The Neumann gap of a polyomino of 24 squares

· · · · A · · ·
· · · · B C · ·
· · · · D E F ·
G H I J K L M N
· O P Q R S · ·
· T U V W · · ·
· · X · · · · ·

With ∂ψ/∂n = 0 on the boundary of these 24 unit squares, the continuum −∇² has λ₁ = 0. Bound λ₂. Where does the comparison with a graph lose?

Bounds are rounded outwards (lower ones down, upper ones up). Widths come from the printed bounds.

Let m be the mean of ψ on a square. Over adjacent pairs, Σ(m − m′)² ≤ ∫|∇ψ|², and the variance within the squares is at most ∫|∇ψ|²/π². Adding the variances between and within them gives 1/λ₂ ≤ 1/a + 1/π², where a is the gap of the squares' graph Laplacian.

Dropping CE, EL, FM, HO, IP, JQ, LS, TU, UV and VW leaves a tree. Join every pair of squares by its path. By Cauchy–Schwarz, 24/a is at most the largest total length of the paths through one link.

link | smaller side | sizes | each side's summed distances to it | total length
KR | OPQRSTUVWX | 10, 14 | 21, 30 | 10×14 + 14×21 + 10×30 = 734
QR | OPQTUVX | 7, 17 | 12, 46 | 7×17 + 17×12 + 7×46 = 645
DK | ABCDEF | 6, 18 | 8, 47 | 6×18 + 18×8 + 6×47 = 534
PQ | OPTUX | 5, 19 | 6, 64 | 5×19 + 19×6 + 5×64 = 529
JK | GHIJ | 4, 20 | 6, 51 | 4×20 + 20×6 + 4×51 = 404
IJ | GHI | 3, 21 | 3, 71 | 3×21 + 21×3 + 3×71 = 339
BD | ABC | 3, 21 | 2, 68 | 3×21 + 21×2 + 3×68 = 309
KL | LMN | 3, 21 | 3, 55 | 3×21 + 21×3 + 3×55 = 291
HI | GH | 2, 22 | 1, 92 | 2×22 + 22×1 + 2×92 = 250
OP | OT | 2, 22 | 1, 86 | 2×22 + 22×1 + 2×86 = 238
PU | UX | 2, 22 | 1, 86 | 2×22 + 22×1 + 2×86 = 238
LM | MN | 2, 22 | 1, 76 | 2×22 + 22×1 + 2×76 = 218
DE | EF | 2, 22 | 1, 70 | 2×22 + 22×1 + 2×70 = 206
GH | G | 1, 23 | 0, 114 | 23 + 114 = 137
OT | T | 1, 23 | 0, 108 | 23 + 108 = 131
UX | X | 1, 23 | 0, 108 | 23 + 108 = 131
MN | N | 1, 23 | 0, 98 | 23 + 98 = 121
EF | F | 1, 23 | 0, 92 | 23 + 92 = 115
AB | A | 1, 23 | 0, 90 | 23 + 90 = 113
BC | C | 1, 23 | 0, 90 | 23 + 90 = 113
QV | V | 1, 23 | 0, 74 | 23 + 74 = 97
RS | S | 1, 23 | 0, 64 | 23 + 64 = 87
RW | W | 1, 23 | 0, 64 | 23 + 64 = 87

So a ≥ 12/367 and λ₂ ≥ 0.0325. The full Laplacian has the diagonal (1, 3, 2, 3, 4, 2, 1, 3, 3, 3, 4, 4, 3, 1, 3, 4, 4, 4, 2, 2, 4, 3, 2, 1). With 0.137 taken off it, the pivots are 0.863, 1.70, 1.28, 2.01, 2.02, 1.37, 0.863, 1.70, 2.28, 2.42, 2.59, 2.33, 1.12, −0.029, 2.16, 2.86, 4.20, 8.00, 5.27, 1.20, 2.01, 1.70, 1.08, 0.0039. Only N's is negative, so a > 0.137 and λ₂ ≥ 0.135. From above, try a bilinear ψ with these corner values:

  ·   ·   ·   ·  22  22   ·   ·   ·
  ·   ·   ·   ·  20  20  19   ·   ·
  ·   ·   ·   ·  16  16  17  17   ·
−21 −20 −16  −9   4  11  15  17  19
−21 −19 −16 −10  −2   5  11  18  19
  · −18 −16 −12  −6   0   6   ·   ·
  · −18 −17 −14  −7  −5   ·   ·   ·
  ·   · −16 −17   ·   ·   ·   ·   ·

Summed from A to X, ∫|∇ψ|² = (24 + 96 + 58 + 556 + 120 + 16 + 16 + 76 + 256 + 760 + 510 + 304 + 160 + 16 + 40 + 160 + 352 + 376 + 366 + 16 + 88 + 268 + 166 + 28)/6 = 2414/3, ∫ψ² = (15888 + 11712 + 11692 + 5236 + 7890 + 9808 + 14770 + 11380 + 5980 + 1024 + 984 + 4120 + 8446 + 11998 + 10732 + 6640 + 2200 + 208 + 1272 + 10720 + 7876 + 3556 + 808 + 9226)/36 = 87083/18 and ∫ψ = −9/4. Without its mean, ψ gives λ₂ ≤ 0.167. On triangles of diameter h, Crouzeix–Raviart elements with Liu's correction, and conforming linear ones, give these lower and upper bounds:

h | edges | lower | upper | width/upper | time
1 | 159 | 0.143 | 0.168 | 15% | 8 ms
1/2 | 606 | 0.1502 | 0.1593 | 5.7% | 20 ms
1/4 | 2364 | 0.1528 | 0.1565 | 2.4% | 40 ms
1/8 | 9336 | 0.1539 | 0.1554 | 0.97% | 0.3 s (also bounding λ₃ to λ₆)

Test each step on an accurate normalized trial state, of energy 0.1546 (uncertified). Its Σ(m − m′)² is 0.1368, which is 88% of that energy. Its means carry 98.8% of the norm, and their Rayleigh quotient on the graph is 0.138, against a ≈ 0.137. The largest jumps in m are 0.13 at JK, 0.11 at IJ, 0.11 at DK and 0.096 at QR.